An off-centre donor in a parabolic well and a perpendicular magnetic field

The confinement has ω_z = 2, and B = 1 lies along z. In effective atomic units and without spin, H = ½(p + A)² + 2(z − 0.5)² − 1/r, with A = (−½y, ½x, 0). Enclose E, the lowest level with L_z = m = 0, in the 3D continuum.

Bounds, including intermediate ones, are rounded outwards (lower ones down, upper ones up). Gaps and percentages come from the printed numbers.

In this sector H = H₀ − 1/r with H₀ = ½p² + 0.125ρ² + 2z² − 2z + 0.5, where ρ² = x² + y². Its transverse frequency is 0.5. Its spectrum in the sector starts at E₀ = 0.5 + 0.5·2 = 1.5.

Dropping the harmonic terms leaves the Coulomb level n = 1, so E ≥ −1/2. By the diamagnetic inequality, 0.305(p + A)² − 1/r ≥ −0.5/0.61. The rest of H is at least 0.819, so E ≥ −0.001. Giving 0.315p² to the attraction puts its level n = 1 at −0.5/0.63. Then H₀ − 0.315p² starts at 1.5·√0.37 ≥ 0.912. Together, E ≥ 0.118. From above, the trial function e^(−λr) with nℓ = 1s has ⟨H⟩ = 0.5λ² − λ + 0.5 + 2.25/λ², and λ = 1.8 gives E ≤ 1.015.

To prove E ≥ ε, show that H − ε has no negative eigenvalue. For a share t of the kinetic energy, write H − ε = [t(p² + λ²)/2 − 1/r] + W. The bracket is diagonal in the Sturmians, which are Coulomb functions with the common exponent λ and ⟨1/r⟩ = 1. Its entries are tλn − 1, with n = radial nodes + ℓ + 1, so only the first few are negative. If W ≥ 0, then W ≥ WP(PWP)⁻¹PW for any projector P (Aronszajn), and with P on a few Sturmians that leaves a finite matrix. For one function φ, with w = ⟨s, Wφ⟩ on each Sturmian s, the determinant changes sign, so that one negative eigenvalue is lifted, if ⟨φ, Wφ⟩ + Σw²/(tλn − 1) < 0. Sturmians left out of a table have w = 0.

Take t = 0.293, λ = 2.5 and ε = 0.344. Then H₀ − 0.1465p² starts at 1.5·√0.707 ≥ 1.2612. That is at least ε + tλ²/2 = 1.259625, so W ≥ 0. For the single Sturmian φ with nℓ = 1s,
  Wφ = [1.7675/r − 2.969 + 0.125ρ² + 2z² − 2z]φ.
The table has each operator's element between s and φ at λ = 1. By scaling, w is their sum with the weights −2.969/2.5 = −1.1876, 0.125/2.5³ = 0.008, 2/2.5³ = 0.128 and −2/2.5² = −0.32, plus 1.7675 for s = φ.
s (nℓ) | overlap | ρ² | z² | z | w | tλn − 1 | w²/(tλn − 1)
1s | 1 | 2 | 1 | 0 | 0.7239 | −0.2675 | −1.959
2s | −√2/2 | −3√2 | −3√2/2 | 0 | 0.5343 | 0.465 | 0.6139
2p | 0 | 0 | 0 | √2 | −0.4525 | 0.465 | 0.4403
3s | 0 | 2√3 | √3 | 0 | 0.2494 | 1.1975 | 0.05194
3p | 0 | 0 | 0 | −√2/2 | 0.2263 | 1.1975 | 0.04277
3d | 0 | −√6 | √6 | 0 | 0.2939 | 1.1975 | 0.07213
4s | 0 | −1 | −1/2 | 0 | −0.07200 | 1.93 | 0.0027
4d | 0 | 1 | −1 | 0 | −0.1200 | 1.93 | 0.007461
The last column and ⟨φ, Wφ⟩ = 0.7239 add up to −0.0039 < 0. That lifts the bracket's only negative entry, so E ≥ 0.344.

Now P takes all Sturmians with n ≤ N. The upper bound is Rayleigh–Ritz's in the same shells, with its own λ, and both are checked in interval arithmetic.
N | functions | λ | t | lower | upper | gap/binding | seconds, given λ
1 | 1 | 2.4 | 0.31 | 0.345 | 1.02 | 0.63 | 0.01
2 | 3 | 1.9 | 0.415 | 0.393 | 0.56 | 0.16 | 0.02
3 | 6 | 3 | 0.206 | 0.407 | 0.493 | 0.080 | 0.02
5 | 15 | 2.5 | 0.2735 | 0.4235 | 0.4329 | 0.0087 | 0.02
7 | 28 | 2.5 | 0.2731 | 0.42534 | 0.4266 | 0.0012 | 0.02
10 | 55 | 2.5 | 0.273 | 0.425484 | 0.425556 | 6.7e-5 | 0.05
14 | 105 | 5 | 0.08099 | 0.4255274 | 0.42552954 | 2.0e-6 | 0.1
20 | 210 | 5 | 0.08 | 0.4255292448 | 0.4255292495 | 4.4e-9 | 0.09
The binding energy obeys 1.0744707505 ≤ E₀ − E ≤ 1.0744707552, and relative gaps use its lower end. The earlier lower bounds fall short of the best upper one by 86% (free atom), 40% (diamagnetic inequality), 29% (shared kinetic energy) and 7.6% (one-function projection).

Keeping only the lowest angular momenta, at N = 10 and the same λ, with t searched afresh:
max ℓ | its weight in ψ at N = 20 (uncertified) | lower | upper
0 | 0.8536 | 0.377 | 0.91
1 | 0.1212 | 0.4197 | 0.494
2 | 0.0143 | 0.4230 | 0.473
3 | 0.0099 | 0.42533 | 0.4311
4 | 2.3e-4 | 0.42535 | 0.4306

The best Ritz function's moments (uncertified), with the first trial's in brackets, are ⟨1/r⟩ ≈ 1.33 (1.80), ⟨ρ²⟩ ≈ 0.978 (0.617), ⟨z²⟩ ≈ 0.361 (0.309) and ⟨z⟩ ≈ 0.366 (0).

Varying a factor on the confining frequencies:
factor | E₀ | binding at least | at most
0.3 | 0.8 | 0.9997 | 0.9998
0.7 | 1.2 | 1.0614 | 1.0615
1 | 1.5 | 1.0744 | 1.0745
1.4 | 1.9 | 1.0766 | 1.0768

The sector's lowest level of H + gz is concave in g, and its slope is the mean ⟨z⟩. So the chords between lower bounds at ±g and E ≤ 0.4255292495 enclose that mean.
g | lower at g | lower at −g | mean ≥ | ≤
0.6 | 0.6088760998 | 0.1664143734 | 0.30 | 0.44
0.06 | 0.4471397400 | 0.4031622554 | 0.360 | 0.373
0.006 | 0.4277242012 | 0.4233267236 | 0.3658 | 0.3671